The equation of state of the Hubbard model on the diamond chain with flux π

Spin-½ electrons move on an infinite one-dimensional lattice with sites A, B and C in each cell. Each cell's bonds, with the far end's cell offset in brackets, are A–B, A–C, B–A(1), with t = 1; C–A(1), with t = −1. Coordination numbers are 4 for A, and 2 for B and C.

  H = −Σ_bonds t T_ij + Σ_sites U d_i,

with T_ij = Σ_σ (c†_iσ c_jσ + h.c.), n_i = n_i↑ + n_i↓ and d_i = n_i↑ n_i↓. Here U = 8. Let e(n) be the ground-state energy per site at n electrons per site. What do bounds on it prove about the chemical potential, the charge gap at n = 1/3 and phase separation?

Bounds are rounded outwards (lower ones down, upper ones up), and the lines' intercepts down; a tiny safety margin can shift even round values. Percentages come from the printed numbers.

Lower bounds come from Anderson's argument. In a symmetry-averaged state equivalent terms have equal means, so one cell of H − μ Σ n_i has the same mean as any cluster operator h with the same total coefficient for each type of term. That mean is at least the lowest level of h over all particle numbers. The equivalent sites are B ~ C. Symmetries may change signs of c, so within a type a hopping on a bond of opposite t counts with a minus sign. The coefficients are optimized on the sites A0 B0 C0 A1, and then on A0 B0 C0 A1 B1 C1 A2, there with T_ij and S_i·S_j allowed on further pairs (S_i the spin at i), in 3 s a point. Sites are named by position, so B1 is site B of cell 1. Upper bounds are from matrix-product states of bond dimension up to 56. The gap between the two is given relative to the energy that the upper bound gains over uncorrelated sites, filled at random so as to minimize just the on-site terms.

At n = 1/3, with sites numbered from 1 as listed, the coefficients on four sites, at μ = −2, round to
  h = −T_12 − T_13 − T_24 + T_34 + 4 d_1 + 4 d_4 + 8 d_2 + 8 d_3 + n_1 + n_4 + 2 n_2 + 2 n_3.
With 0, 1, 2, … electrons the lowest levels are about 0.000, 0.000, 0.000, 1.53, 3.61, 9.25, 15.26, 25.63, 36.00. The proved minimum gives e ≥ [−0.0001 − 2]/3 = −0.6667.

The table's other lower bounds, including all those on 7 sites, come from separate certificates that are not shown. Unless stated otherwise, what follows uses the better lower bound in each row. Each certificate holds at every density, as a line of slope μ below e(n).
n | lower bound, 4 sites | lower bound, 7 sites | upper bound | uncorrelated sites | gap | the better bound's line
1/6 | −0.3334 | −0.3334 | −0.3333 | 0 | 0.030% | −0.0001 − 2n
1/3 | −0.6667 | −0.6667 | −0.6666 | 0 | 0.015% | −0.0001 − 2n
1/2 | −0.9429 | −0.8076 | −0.7915 | 0 | 2.0% | −0.4871 − 0.641n
2/3 | −0.9342 | −0.8770 | −0.8592 | 0 | 2.1% | −0.8484 − 0.043n
5/6 | −0.8479 | −0.7257 | −0.6766 | 0 | 7.3% | −1.8991 + 1.408n
1 | −0.6607 | −0.4087 | −0.3982 | 0 | 2.6% | −4.4067 + 3.998n
7/6 | 0.4854 | 0.6077 | 0.6567 | 1.3333 | 7.2% | −7.083 + 6.592n
Exactly, e(0) = 0 and e(2) = 8.

Since e is convex, its slopes on either side of n lie between those of any chords to a lower and a higher density. The best chords give:
  n = 1/6: μ ≥ (−0.3334 − 0)/(1/6) ≥ −2.01 and μ ≤ (−0.6666 + 0.3334)/(1/6) ≤ −1.99
  n = 1/3: μ ≥ (−0.6667 − 0)/(1/3) ≥ −2.01 and μ ≤ (−0.7915 + 0.6667)/(1/6) ≤ −0.74
  n = 1/2: μ ≥ (−0.8076 + 0.6666)/(1/6) ≥ −0.85 and μ ≤ (−0.8592 + 0.8076)/(1/6) ≤ −0.30
  n = 2/3: μ ≥ (−0.8770 + 0.7915)/(1/6) ≥ −0.52 and μ ≤ (−0.6766 + 0.8770)/(1/6) ≤ 1.21
  n = 5/6: μ ≥ (−0.7257 + 0.8592)/(1/6) ≥ 0.80 and μ ≤ (−0.3982 + 0.7257)/(1/6) ≤ 1.97
  n = 1: μ ≥ (−0.4087 + 0.6766)/(1/6) ≥ 1.60 and μ ≤ (0.6567 + 0.4087)/(1/6) ≤ 6.40
  n = 7/6: μ ≥ (0.6077 + 0.3982)/(1/6) ≥ 6.03 and μ ≤ (8 − 0.6077)/(5/6) ≤ 8.88
The charge gap at n = 1/3, the jump of the slope, is at most −0.74 + 2.01 = 1.27. Chords cannot show that it is positive.

If two densities coexist, e is linear between them. That rules out these pairs, and any that enclose them:
  1/6 and 1/2: mixed with weights 1/2 and 1/2, they have energy at least −0.5705, but e(1/3) ≤ −0.6666;
  1/3 and 2/3: mixed with weights 1/2 and 1/2, they have energy at least −0.7719, but e(1/2) ≤ −0.7915;
  1/2 and 5/6: mixed with weights 1/2 and 1/2, they have energy at least −0.7667, but e(2/3) ≤ −0.8592;
  2/3 and 1: mixed with weights 1/2 and 1/2, they have energy at least −0.6429, but e(5/6) ≤ −0.6766;
  5/6 and 7/6: mixed with weights 1/2 and 1/2, they have energy at least −0.0590, but e(1) ≤ −0.3982;
  1 and 2: mixed with weights 5/6 and 1/6, they have energy at least 0.9927, but e(7/6) ≤ 0.6567.

At a given μ the density minimizes e − μn. A line a + sn and a trial value Φ of e − μn then require a + (s − μ)n ≤ Φ.
  At μ = −0.5 the state with n = 1/2 reaches −0.5415, so n ≥ (−0.5415 + 0.4871)/(−0.641 + 0.5) ≥ 0.38 and n ≤ (−0.5415 + 0.8484)/(−0.043 + 0.5) ≤ 0.68.
  At μ = 1.5 the state with n = 5/6 reaches −1.9266, so n ≥ (−1.9266 + 0.8484)/(−0.043 − 1.5) ≥ 0.69 and n ≤ (−1.9266 + 4.4067)/(3.998 − 1.5) ≤ 1.00.
  At μ = 3 the state with n = 1 reaches −3.3982, so n ≥ (−3.3982 + 1.8991)/(1.408 − 3) ≥ 0.94 and n ≤ (−3.3982 + 4.4067)/(3.998 − 3) ≤ 1.02.
  At μ = 5 the state with n = 1 reaches −5.3982, so n ≥ (−5.3982 + 4.4067)/(3.998 − 5) ≥ 0.98 and n ≤ (−5.3982 + 7.0830)/(6.592 − 5) ≤ 1.06.